Sum-rule bounds on the π polarizability of cytosine

Cytosine, C₄H₅N₃O, is the planar ring NH–C(O)–N–C(NH₂)–CH–CH, numbered 1 to 6 in that order, with O7 on C2 and N8 on C4. The ring atoms lie on a circle in the yz plane, with z pointing from its centre to N1 and numbers increasing from +z towards +y, and outside bonds are radial (120° angles within substituents). It has N1–C2 = 1.41, C2–N3 = 1.39, N3–C4 = 1.32, C4–C5 = 1.44, C5–C6 = 1.36, C6–N1 = 1.36, C2–O7 = 1.22, C4–N8 = 1.35, N–H = 1.01 and C–H = 1.09 Å. Ĥ is the Coulomb Hamiltonian of 10 π electrons (48 more are frozen) in 8 orbitals: π₁² π₂² π₃² π₄² π₅² of Hartree–Fock (RHF) in cc-pVDZ, and the 3 virtual π combinations closest to the STO-3G space. Its rounded integrals define a finite-basis problem, not the continuum one. Energies are in Eh, with totals counted from E(RHF) = −392.645 Eh. The Fock levels are π₁ −0.616 (28% on N1), π₂ −0.534 (43% on N8), π₃ −0.479 (36% on O7), π₄ −0.377 (41% on N8), π₅ −0.331 (30% on C5), π₆ 0.193 (37% on C6), π₇ 0.269 (38% on C2) and π₈ 0.427 (23% on C4). Percentages are uncertified weights of orbitals on atoms and, below, of vectors in excitations i → a of the RHF determinant (only the largest are listed).

ψ is the lowest of 1176 ¹A′ states (in Cs). An excited state n, at ω above it, has strength s = |⟨n|Z|ψ⟩|², where Z sums the electrons' coordinates. Bound α_zz = 2Σs/ω, and likewise α_yy, in atomic units, from the sums m_k = Σsωᵏ, which are expectation values in ψ, and a sharp floor under ω. Bounds are rounded outwards. Widths are taken from the printed bounds; other table entries, intermediate steps and diagnostics use unrounded values.

Z takes ψ into 1175 excited ¹A′ states, as 42% π₄ → π₆, 22% π₅ → π₇ and 11% π₄ → π₇. The lowest (74% π₅ → π₆) has ω ≥ Δ = 0.265. Both ψ and Δ come from an untimed diagonalization, and are then verified. The sums are m₀ = 6.16628, m₁ = 2.37370, m₂ = 0.963434 and m₃ = 0.427385. Putting every ω at Δ gives Unsöld's α_zz ≤ 2m₀/Δ = 12.333/0.265 ≈ 46.6. The mean is a₁ = m₁/m₀ = 0.38495, so by convexity α_zz ≥ 12.333/0.38495 ≈ 32.0. With the variance b₁² = m₂/m₀ − a₁² ≈ 0.00806, the worst case is a 2×2 matrix with elements a₁, b₁ and a* that has one level at Δ. That needs a* = 0.265 + 0.00806/(0.38495 − 0.265) ≈ 0.3322, so α_zz ≤ 12.333/(0.38495 − 0.00806/0.3322) ≈ 34.2. From m₃ the true element is a₂ ≈ 0.7525, and 12.333/(0.38495 − 0.00806/0.7525) ≈ 32.95 is a lower bound again. In general the sums through m_2k fix k Lanczos steps, and α_zz = 2m₀/(a₁ − b₁²/(a₂ − b₂²/…)). As the derivatives of 1/ω alternate in sign, this is too low when cut off after a_k (Gauss), and too high when closed by the a* that puts a pole at Δ (Radau):
k | a_k | b_k | a* | α_zz ≥ | ≤ | width/middle
1 | 0.3849 | 0.08976 | 0.3322 | 32.0 | 34.2 | 6.6%
2 | 0.7525 | 0.3179 | 0.5054 | 32.95 | 33.30 | 1.1%
3 | 1.072 | 0.4040 | 0.5532 | 33.089 | 33.152 | 0.19%
4 | 1.054 | 0.4859 | 0.7364 | 33.116 | 33.132 | 0.048%
5 | 1.356 | 0.6086 | 0.8629 | 33.1229 | 33.1273 | 0.013%

The 5 steps take 7 ms. At k = 2, Gauss puts the rounded strengths 5.853 at 0.364 and 0.313 at 0.773, and Radau 1.044 at 0.265, 5.027 at 0.399 and 0.095 at 0.979. The uncertified spectrum's main lines are 1.07 at 0.319 (66% π₄ → π₆), 3.49 at 0.363 (57% π₅ → π₇) and 0.619 at 0.409 (39% π₃ → π₆). Radau's pole at Δ gives 24% of its bound, but the real level only 2.2% of α_zz. The upper side has 50% of the unrounded slack. The oscillator strengths sum to 2m₁ = 4.75, against 10 active electrons.

Y takes ψ into 1175 excited ¹A′ states, as 40% π₅ → π₇, 13% π₅ → π₆ and 11% π₃ → π₇. The lowest (74% π₅ → π₆) has ω ≥ Δ = 0.265. Here m₀ = 4.872, so α_yy ≤ 9.745/0.265 ≈ 36.8, and then:
k | a_k | b_k | a* | α_yy ≥ | ≤ | width/middle
1 | 0.4041 | 0.1067 | 0.3468 | 24.1 | 26.3 | 8.7%
2 | 0.7093 | 0.3552 | 0.6131 | 25.11 | 25.55 | 1.7%
3 | 0.9412 | 0.3749 | 0.6933 | 25.356 | 25.447 | 0.36%
4 | 1.137 | 0.4954 | 0.8178 | 25.404 | 25.427 | 0.090%

By each table's last row, the difference α_zz − α_yy lies in [7.6959, 7.7233], and its sign is settled at k = 1. At a frequency ν < 0.265, 2/ω becomes 1/(ω − ν) + 1/(ω + ν). At k = 5, the ν² coefficient of α_zz lies in [254.17, 255.04], and α_zz(ν) in:
ν | k = 1 | k = 2 | k = 5
0.08 | [33.4, 36.5] | [34.59, 35.15] | [34.838, 34.851]
0.16 | [38.7, 46.3] | [40.6, 42.7] | [41.34, 41.45]
0.24 | [52.4, 117.3] | [57.7, 83.7] | [61.0, 65.0]